Counting the bound states of the well e^(−r) + r²e^(−2r)

In the continuum in three dimensions, H = −∇² + V(r) (ħ = 1, mass ½), with V(r) = −60(e^(−r) + r²e^(−2r)). For E = 0, −8 and −18, limit the number N(ℓ) of levels below E with angular momentum ℓ, and the total Σ(2ℓ + 1)N(ℓ).

Limits and their constants are rounded outwards to the digits shown (lower ones down, upper ones up), before being turned into whole counts. The tables' limits and the percentages come from the printed numbers.

In t = ln r, N(ℓ) counts the levels of −d²/dt² − q below −λ², where λ = ℓ + ½ and q = r²(E − V). At E = 0, q = 60r²e^(−r) + 60r⁴e^(−2r), which peaks at r ≈ 2.0. As q ≤ 50.07 ≤ 7.5², only ℓ ≤ 6 can count (Hardy). Each nodal interval needs its own share of ∫q₊^p dt, where q₊ = max(q, 0) (Bargmann for p = 1, otherwise Glaser–Martin–Grosse–Thirring):
∫q₊ dt = 82.5, times 1/2, gives N ≤ 41.25/λ
∫q₊² dt = 19436825/6912 ≈ 2812.0, times 3/16, gives N ≤ 527.3/λ³
∫q₊⁴ dt ≈ 4885100, times 945/8192, gives N ≤ 563600/λ⁷
∫√q₊ dt ≈ 17.591, times 2/π, gives N ≤ 11.20, as V is monotonic (Calogero–Cohn)
Solvable wells in t, with y ∝ r^b, give both limits. Pöschl and Teller's c + Ay/(1 + y)² has ⌈(√(A + b²/4) − 2√(λ² − c))/b − ½⌉ levels. A negative count means none. Interval arithmetic proves:
(a) Aimed at ℓ = 4, y = (r/1.9)^(3/2) allows q ≥ −51.04 + 396y/(1 + y)², so N ≥ ⌈12.775 − 4√(λ² + 51.04)/3⌉.
(b) Aimed at ℓ = 0, y = (r/1.6)² allows q ≥ −5.32 + 172y/(1 + y)², so N ≥ ⌈6.076 − √(λ² + 5.32)⌉.
(c) Aimed at ℓ = 4, y = (r/1.9)^(5/2) allows q ≤ 4.94 + 188y/(1 + y)², so N ≤ ⌈5.008 − 4√(λ² − 4.94)/5⌉ for λ² > 4.94.
(d) Aimed at ℓ = 0, y = (r/1.9)² allows q ≤ 0.01 + 204y/(1 + y)², so N ≤ ⌈6.659 − √(λ² − 0.01)⌉.
The table has the three integral limits that depend on λ, which are to be rounded down, and the lettered ones, which are to be rounded up. Then come the range that all the limits prove, Calogero and Cohn's included, and the true N from a validated node count.
ℓ | p=1 | p=2 | p=4 | (a) | (b) | (c) | (d) | proved | N
0 | 82.5 | 4220 | 72200000 | 3.22 | 3.71 | none | 6.17 | 4–7 | 5
1 | 27.5 | 157 | 33000 | 3.04 | 3.32 | none | 5.17 | 4–6 | 5
2 | 16.5 | 33.8 | 924 | 2.68 | 2.67 | 4.10 | 4.17 | 3–5 | 4
3 | 11.8 | 12.3 | 87.6 | 2.16 | 1.88 | 2.85 | 3.17 | 3 | 3
4 | 9.17 | 5.79 | 15.1 | 1.51 | 1.01 | 1.88 | 2.17 | 2 | 2
5 | 7.50 | 3.17 | 3.71 | 0.75 | 0.11 | 0.99 | 1.16 | 1 | 1
6 | 6.35 | 1.93 | 1.15 | −0.11 | −0.83 | 0.13 | 0.16 | 0–1 | 1
The total, 103, is bracketed by 4 + 12 + 15 + 21 + 18 + 11 = 81 and 7 + 18 + 25 + 21 + 18 + 11 + 13 = 113. For ℓ ≤ 6, Bargmann alone allows 556, and all the integrals 267. Numerically, as λ rises from ½, N drops at λ ≈ 1.628, 2.900, 4.131, 5.333 and 6.513. These have Σλ ≈ 20.505 and Σλ³ ≈ 527.15, which are 50% and 99.97% of their Lieb–Thirring limits, 41.25 and 527.3.

At E = −8, q = −8r² + 60r²e^(−r) + 60r⁴e^(−2r), which peaks at r ≈ 1.4 and vanishes at 2.43. As q ≤ 27.38 ≤ 5.5², only ℓ ≤ 4 can count. The integrals are about 34.345, 644.40, 336930 and 9.9079, so N ≤ 17.18/λ, 120.9/λ³, 38870/λ⁷ and 6.31.
Morse's c + A(2y − y²) has ⌈(√A − √(λ² − c))/|b| − ½⌉ levels.
(a) Aimed at ℓ = 3, y = r/1.4 allows q ≥ −22.13 + 48(2y − y²), so N ≥ ⌈6.428 − √(λ² + 22.13)⌉.
(b) Aimed at ℓ = 0, y = (r/1.5)^(3/2) allows q ≥ −1.13 + 27(2y − y²), so N ≥ ⌈2.964 − 2√(λ² + 1.13)/3⌉.
(c) Aimed at ℓ = 3, y = (r/1.3)⁴ allows q ≤ 7.46 + 96y/(1 + y)², so N ≤ ⌈2.000 − √(λ² − 7.46)/2⌉ for λ² > 7.46.
(d) Aimed at ℓ = 0, y = (r/1.1)^(5/2) allows q ≤ 0.14 + 136y/(1 + y)², so N ≤ ⌈4.192 − 4√(λ² − 0.14)/5⌉.
ℓ | p=1 | p=2 | p=4 | (a) | (b) | (c) | (d) | proved | N
0 | 34.4 | 968 | 4980000 | 1.69 | 2.18 | none | 3.93 | 3–4 | 3
1 | 11.5 | 35.9 | 2280 | 1.49 | 1.73 | none | 3.03 | 2–4 | 2
2 | 6.88 | 7.74 | 63.7 | 1.10 | 1.15 | none | 2.22 | 2–3 | 2
3 | 4.91 | 2.82 | 6.05 | 0.56 | 0.52 | 0.91 | 1.41 | 1 | 1
4 | 3.82 | 1.33 | 1.05 | −0.09 | −0.12 | 0.22 | 0.61 | 0–1 | 0
The total, 26, is bracketed by 3 + 6 + 10 + 7 = 26 and 4 + 12 + 15 + 7 + 9 = 47.

At E = −18, q = −18r² + 60r²e^(−r) + 60r⁴e^(−2r), which peaks at r ≈ 1.0 and vanishes at 1.62. As q ≤ 12.24 ≤ 3.5², only ℓ ≤ 2 can count. The integrals are about 14.4142, 119.31, 12353 and 6.3167, so N ≤ 7.208/λ, 22.38/λ³, 1425/λ⁷ and 4.03.
(a) Aimed at ℓ = 2, y = r^(5/4) allows q ≥ −6.35 + 18(2y − y²), so N ≥ ⌈2.894 − 4√(λ² + 6.35)/5⌉.
(b) Aimed at ℓ = 0, y = r^(3/2) allows q ≥ −0.68 + 11(2y − y²), so N ≥ ⌈1.711 − 2√(λ² + 0.68)/3⌉.
(c) Aimed at ℓ = 2, y = (r/0.96)⁴ allows q ≤ 3.56 + 38y/(1 + y)², so N ≤ ⌈1.121 − √(λ² − 3.56)/2⌉ for λ² > 3.56.
(d) Aimed at ℓ = 0, y = (r/0.83)^(5/2) allows q ≤ 0.09 + 56y/(1 + y)², so N ≤ ⌈2.535 − 4√(λ² − 0.09)/5⌉.
ℓ | p=1 | p=2 | p=4 | (a) | (b) | (c) | (d) | proved | N
0 | 14.5 | 180 | 183000 | 0.83 | 1.06 | none | 2.22 | 2–3 | 2
1 | 4.81 | 6.64 | 83.5 | 0.54 | 0.56 | none | 1.36 | 1–2 | 1
2 | 2.89 | 1.44 | 2.34 | 0.05 | −0.05 | 0.31 | 0.55 | 1 | 1
The total, 10, is bracketed by 2 + 3 + 5 = 10 and 3 + 6 + 5 = 14.